Density-matrix bounds for singlet H₂PB as the orbital space grows

The model geometry, chosen for the singlet, is Cs, with these bond lengths in Å: B–P 1.95; each P–H 1.44. Angles: H1–P–H2 93°, H1–P–B 84°. H(M) is the Coulomb Hamiltonian of 10 electrons in the 5 highest filled orbitals of restricted Hartree–Fock/def2-SVP and the first M − 5 of their MP2 natural virtual orbitals, with 6 inner orbitals (5 a′, 1 a″) kept full. This finite model is defined by its integrals in double precision, and its lower bounds say nothing about the continuum.

Orbitals (Cs labels; main atomic weights):
1 (a′): σ(B–P, P–H); P 3s 54%, H 1s 22%
2 (a′): σ(B–P); B 2s 44%, P 3p 39%
3 (a″): σ(P–H); H 1s 52%, P 3p 44%
4 (a′): mixed; P 3p 60%, P 3s 17%
5 (a′): mixed; B 2p 47%, B 2s 29%
6 (a′): σ*(B–P); P 3p 37%, B 2p 32%, non-valence 10%
7 (a″): mixed; P 3p 42%, H 1s 41%
8 (a′): π*(B–P); B 2p 77%, P 3p 11%, non-valence 10%
9 (a″): π*(B–P); B 2p 78%, P 3p 12%
10 (a′): σ*(B–P, P–H); H 1s 34%, P 3p 22%, P 3s 19%

E(M) is its lowest singlet eigenvalue, in millihartree (mEh) from the Hartree–Fock determinant Φ, at −366.3219 hartree. How tight are the lower bounds at M = 6, 8, 9 and 10, and does a bound for one space hold in the next?

Energy bounds are rounded outwards (lower ones down, upper ones up), and the tabulated MP2, CCSD and CCSD(T) energies towards E. The gaps and percentages that follow come from the printed numbers, and are rounded up where marked ≤.

⟨H⟩ is linear in the one- and two-electron density matrices (the moments), so its minimum under conditions that every state obeys is a lower bound, here certified in interval arithmetic. The minimizing moments are called the optimum. With annihilators a, occupations n = a†a and their total N, ⟨B†B⟩ ≥ 0 for any linear combination B of monomials aa (D), a†a† (Q) or a†a (G). For aaa (T1) or a†aa (T2), the three-electron terms cancel in ⟨B†B + BB†⟩ ≥ 0. The moments are spin-invariant, and obey the sum rules ⟨X(N − 10)⟩ = ⟨XS_z⟩ = 0 for X = 1 or a†a.

The MP2 occupations of orbitals 6 to 10 are 0.030, 0.023, 0.023, 0.021, 0.014. Full CI gives the trial states Ψ, which are numerically exact.
M | determinants | totally symmetric singlet functions | distinct moments | E ≤
6 | C(6,5)² = 36 | 16 | 237 | −12.9030
8 | C(8,5)² = 3,136 | 616 | 616 | −45.577
9 | C(9,5)² = 15,876 | 2,688 | 918 | −64.95
10 | C(10,5)² = 63,504 | 9,800 | 1,391 | −81.89

Lower bounds, each with its gap over the correlation energy −E(M) and its seconds (– was not run):
M | DQ | DQG | DQG+T1 | DQG+T1+T2
6 | −12.9031 (≤ 0.00078%, 0.09) | −12.9031 (≤ 0.00078%, 0.2) | −12.9031 (≤ 0.00078%, 0.3) | −12.9031 (≤ 0.00078%, 1.2)
8 | −189.7 (316%, 0.4) | −55.63 (22%, 0.7) | −50.38 (11%, 1.3) | −45.806 (0.50%, 11)
9 | −842 (1196%, 0.8) | −87.6 (35%, 1.2) | −74.34 (14%, 2.6) | –
10 | −1335 (1530%, 1.6) | −116.7 (43%, 2.6) | −96.49 (18%, 5.9) | –
At M = 6 there are only two holes, for which Q is exact.

At M = 8 (moments are uncertified), the DQG optimum violates T1, for example on orbitals 3 [σ(P–H)], 4, 7 [mixed] and 8 [π*(B–P)]. Take B₁ = a₈↓a₈↑a₇↑, B₂ = a₇↑a₄↓a₄↑ and B₃ = a₇↑a₃↓a₃↑ (braces are anticommutators).
rounded mean of | Ψ | DQG
{B₁†, B₁} = n₇↑n₈↑n₈↓ + (1−n₇↑)(1−n₈↑)(1−n₈↓) = 1 − n₇↑ − n₈↑ − n₈↓ + n₇↑n₈↑ + n₇↑n₈↓ + n₈↑n₈↓ | 0.9645 | 0.9698
{B₂†, B₂} = n₄↑n₄↓n₇↑ + (1−n₄↑)(1−n₄↓)(1−n₇↑) | 0.0096 | 0.0063
{B₃†, B₃} = n₃↑n₃↓n₇↑ + (1−n₃↑)(1−n₃↓)(1−n₇↑) | 0.0057 | 0.0058
{B₁†, B₂} = [n₇↑ + (1−n₇↑)]a†₈↑a†₈↓a₄↓a₄↑ = a†₈↑a†₈↓a₄↓a₄↑ | −0.0428 | −0.0621
{B₁†, B₃} = [n₇↑ + (1−n₇↑)]a†₈↑a†₈↓a₃↓a₃↑ = a†₈↑a†₈↓a₃↓a₃↑ | −0.0022 | 0.0169
{B₂†, B₃} = [n₇↑ + (1−n₇↑)]a†₄↑a†₄↓a₃↓a₃↑ = a†₄↑a†₄↓a₃↓a₃↑ | 0.0047 | 0.0058
For B = B₁ + 9B₂ − 7B₃, the last column gives ⟨B†B + BB†⟩ = 0.9698 + 81×0.0063 + 49×0.0058 − 18×0.0621 − 14×0.0169 − 126×0.0058 = −0.3209, against 0.6896 in Ψ. Alone, this 3×3 block gives E ≥ −55.50, closing 1.3% of the gap.

At M = 8, the DQG optimum violates T2, for example on orbitals 3 [σ(P–H)], 5, 7 [mixed] and 8 [π*(B–P)]. Take B₁ = a†₈↓a₇↑a₃↑ and B₂ = a†₇↓a₇↑a₅↑.
rounded mean of | Ψ | DQG
{B₁†, B₁} = n₃↑n₇↑(1−n₈↓) + (1−n₃↑)(1−n₇↑)n₈↓ = n₈↓ + n₃↑n₇↑ − n₃↑n₈↓ − n₇↑n₈↓ | 0.0064 | 0.0006
{B₂†, B₂} = n₅↑n₇↑(1−n₇↓) + (1−n₅↑)(1−n₇↑)n₇↓ | 0.0030 | −0.0003
{B₁†, B₂} = −[n₇↑ + (1−n₇↑)]a†₃↑a†₇↓a₈↓a₅↑ = −a†₃↑a†₇↓a₈↓a₅↑ | −0.0001 | −0.0015
The last column's −0.0003 for B₂ is already impossible, and the cross term makes it worse. For B = B₁ + B₂, ⟨B†B + BB†⟩ = 0.0006 − 0.0003 − 2×0.0015 = −0.0027, against 0.0092 in Ψ. Alone, this 2×2 block gives E ≥ −55.59, closing 0.4% of the gap.

At M = 9, the DQG optimum violates T1, for example on orbitals 3 [σ(P–H)], 4, 7 [mixed] and 9 [π*(B–P)]. Take B₁ = a₉↑a₄↑a₃↑ and B₂ = a₇↑a₄↑a₃↑.
rounded mean of | Ψ | DQG
{B₁†, B₁} = n₃↑n₄↑n₉↑ + (1−n₃↑)(1−n₄↑)(1−n₉↑) = 1 − n₃↑ − n₄↑ − n₉↑ + n₃↑n₄↑ + n₃↑n₉↑ + n₄↑n₉↑ | 0.014 | 0.012
{B₂†, B₂} = n₃↑n₄↑n₇↑ + (1−n₃↑)(1−n₄↑)(1−n₇↑) | 0.005 | 0.000
{B₁†, B₂} = [n₃↑n₄↑ − (1−n₃↑)(1−n₄↑)]a†₉↑a₇↑ = −(1 − n₃↑ − n₄↑)a†₉↑a₇↑ | −0.006 | −0.008
In the last column B₂ has a mean square of about zero, which by Cauchy–Schwarz leaves no room for such a cross term. For B = B₁ + 2B₂, ⟨B†B + BB†⟩ = 0.012 + 4×0.000 − 4×0.008 = −0.020, against 0.010 in Ψ. Alone, this 2×2 block gives E ≥ −87.3, closing 1.3% of the gap.

At M = 9, the DQG optimum violates T2, for example on orbitals 3 [σ(P–H)], 7 [mixed] and 8, 9 [π*(B–P)]. Take B₁ = a†₈↑a₉↑a₃↑ and B₂ = a†₈↑a₇↑a₃↑.
rounded mean of | Ψ | DQG
{B₁†, B₁} = n₃↑(1−n₈↑)n₉↑ + (1−n₃↑)n₈↑(1−n₉↑) = n₈↑ − n₃↑n₈↑ + n₃↑n₉↑ − n₈↑n₉↑ | 0.0168 | 0.0097
{B₂†, B₂} = n₃↑n₇↑(1−n₈↑) + (1−n₃↑)(1−n₇↑)n₈↑ | 0.0103 | 0.0002
{B₁†, B₂} = [n₃↑(1−n₈↑) − (1−n₃↑)n₈↑]a†₉↑a₇↑ = (n₃↑ − n₈↑)a†₉↑a₇↑ | −0.0040 | −0.0039
In the last column the cross term's size exceeds the Cauchy–Schwarz limit √(0.0097×0.0002) = 0.0014. For B = B₁ + 2B₂, ⟨B†B + BB†⟩ = 0.0097 + 4×0.0002 − 4×0.0039 = −0.0051, against 0.0420 in Ψ. Alone, this 2×2 block gains next to nothing.

The best bounds enclose the fall in E at each step. The last two columns name the first trial state that lies below the smaller space's lower bound.
step | at least | at most | undercuts DQG | undercuts DQ
6 → 8 | −12.9031 − (−45.577) = 32.6739 | −12.9030 − (−45.806) = 32.903 | M = 8 | M = 8
8 → 9 | −45.806 − (−64.95) = 19.144 | −45.577 − (−74.34) = 28.763 | M = 9 | none here
9 → 10 | −74.34 − (−81.89) = 7.55 | −64.95 − (−96.49) = 31.54 | none here | none here
So a bound does not carry over: the best one for M = 6, 8 or 9 is provably false in the next space.

Floating-point approximations, and the side of E(M) on which the bounds put them:
M | MP2 | CCSD | CCSD(T)
6 | −8.6 above | −12.9031 undecided | −12.9031 undecided
8 | −31.6 above | −44.96 above | −45.398 above
9 | −45.4 above | −63.74 above | −64.61 above
10 | −57.0 above | −80.11 above | −81.40 above
With all 31 virtual orbitals, MP2 gives −181.4.